Lowest level of a nonomino with free, hard and repulsive walls

· A · ·
B C D E
F G H I

In the union of these 9 unit squares, a particle has the energy ∫|∇ψ|² + ∮αψ², so that ∂ψ/∂n + αψ = 0 on the boundary. Here α = 5 along the left of BF and the right of EI; α = ∞ (hard, ψ = 0) along the bottom of FGHI, the right of A and the top of A; and α = 0 (free, or Neumann) on every other wall. Bound the lowest eigenvalue λ, in the continuum. Which shared edges matter most to the lower bound?

Bounds are rounded outwards (lower ones down, upper ones up). Gaps and losses come from the printed bounds.

Along a straight run of squares, the energy per unit probability is at least the lowest level of an interval with the same length and end coefficients.

direction | runs | length | α at the ends | level ≥
along x | A | 1 | 0, ∞ | 2.467
along x | BCDE, FGHI | 4 | 5, 5 | 0.510
along y | ACG | 3 | ∞, ∞ | 1.096
along y | BF, DH, EI | 2 | 0, ∞ | 0.616

No square's two runs are cheaper than B's, so slicing gives λ ≥ 1.126.

From above, try a piecewise bilinear ψ with these corner values:

 ·  0  0  ·  ·
 3 10  0 18  4
 2  9 14 13  3
 0  0  0  0  0

Summed over A to I, ∫|∇ψ|² = (400 + 300 + 516 + 916 + 934 + 304 + 856 + 1096 + 634)/6 = 2978/3 and ∫ψ² = (400 + 1446 + 2652 + 4924 + 3712 + 412 + 1612 + 2188 + 868)/36 = 9107/18. The integral of ψ² is 23 where α = 5. So λ ≤ 19938/9107 ≤ 2.190.

Hersch's method gives each shared edge its own number p, and adds p∫ψ² over that edge to the energy on one side and −p∫ψ² on the other, which changes nothing in total. Each square then separates into intervals with these Robin coefficients at their ends (α at walls), and λ is at least the lowest square's level. The table gives each interval's two coefficients and its ground state, with rounded constants and coordinates measured within the square, and adds up the exact levels, each rounded down.

square | x ends: ground state | y ends: ground state | level ≥
A | (0, ∞): cos(πx/2) | (−1.3, ∞): sinh(0.978(1−y)) | 2.467 − 0.956 = 1.511
B | (5, −0.4): sin(0.992x + 0.20) | (0.5, 0): cos(0.653(1−y)) | 0.983 + 0.426 = 1.409
C | (0.4, −0.4): exp(0.4x) | (0.6, 1.3): cos(1.25y − 0.45) | −0.160 + 1.566 = 1.406
D | (0.4, 0.5): cos(0.914x − 0.41) | (0.7, 0): cos(0.751(1−y)) | 0.834 + 0.563 = 1.397
E | (−0.5, 5): sin(0.880(1−x) + 0.17) | (0.8, 0): cos(0.791(1−y)) | 0.774 + 0.625 = 1.399
F | (5, −0.8): sin(0.288x + 0.058) | (∞, −0.5): sin(1.17y) | 0.083 + 1.358 = 1.441
G | (0.8, −0.2): cos(0.604x − 0.92) | (∞, −0.6): sin(1.05y) | 0.365 + 1.108 = 1.473
H | (0.2, 0.4): cos(0.750x − 0.26) | (∞, −0.7): sin(0.921y) | 0.562 + 0.847 = 1.409
I | (−0.4, 5): sin(0.992(1−x) + 0.20) | (∞, −0.8): sin(0.759y) | 0.983 + 0.576 = 1.559

Hence λ ≥ 1.397, set by D. Subdividing tightens this. Each row below uses the optimal p on its grid for the lower bound, and Rayleigh–Ritz with piecewise biquadratic functions for the upper one. Graded parts grow as 1:3:5:… from both ends.

parts per side | numbers p | functions | lower | upper | gap/upper | time
1 | 11 | 37 | 1.418 | 1.759 | 19% | 10 ms
2 equal | 58 | 147 | 1.479 | 1.705 | 13% | 20 ms
4 graded | 260 | 583 | 1.550 | 1.655 | 6.3% | 50 ms
8 graded | 1096 | 2319 | 1.589 | 1.636 | 2.9% | 0.2 s
16 graded | 4496 | 9247 | 1.608 | 1.628 | 1.2% | 0.7 s

The undivided squares give 1.418 with optimal p. Here one edge at a time is held at p = 0, a plain Neumann cut, and the others are re-optimized.

edge | size of its best p | λ ≥ | loss
A–C | 1.33 | 1.127 | 0.291
C–D | 0.45 | 1.246 | 0.172
D–E | 0.49 | 1.248 | 0.170
D–H | 0.68 | 1.274 | 0.144
C–G | 0.66 | 1.303 | 0.115
E–I | 0.79 | 1.350 | 0.068
B–C | 0.41 | 1.371 | 0.047
F–G | 0.76 | 1.391 | 0.027
B–F | 0.55 | 1.401 | 0.017
H–I | 0.48 | 1.401 | 0.017
G–H | 0.10 | 1.417 | 0.001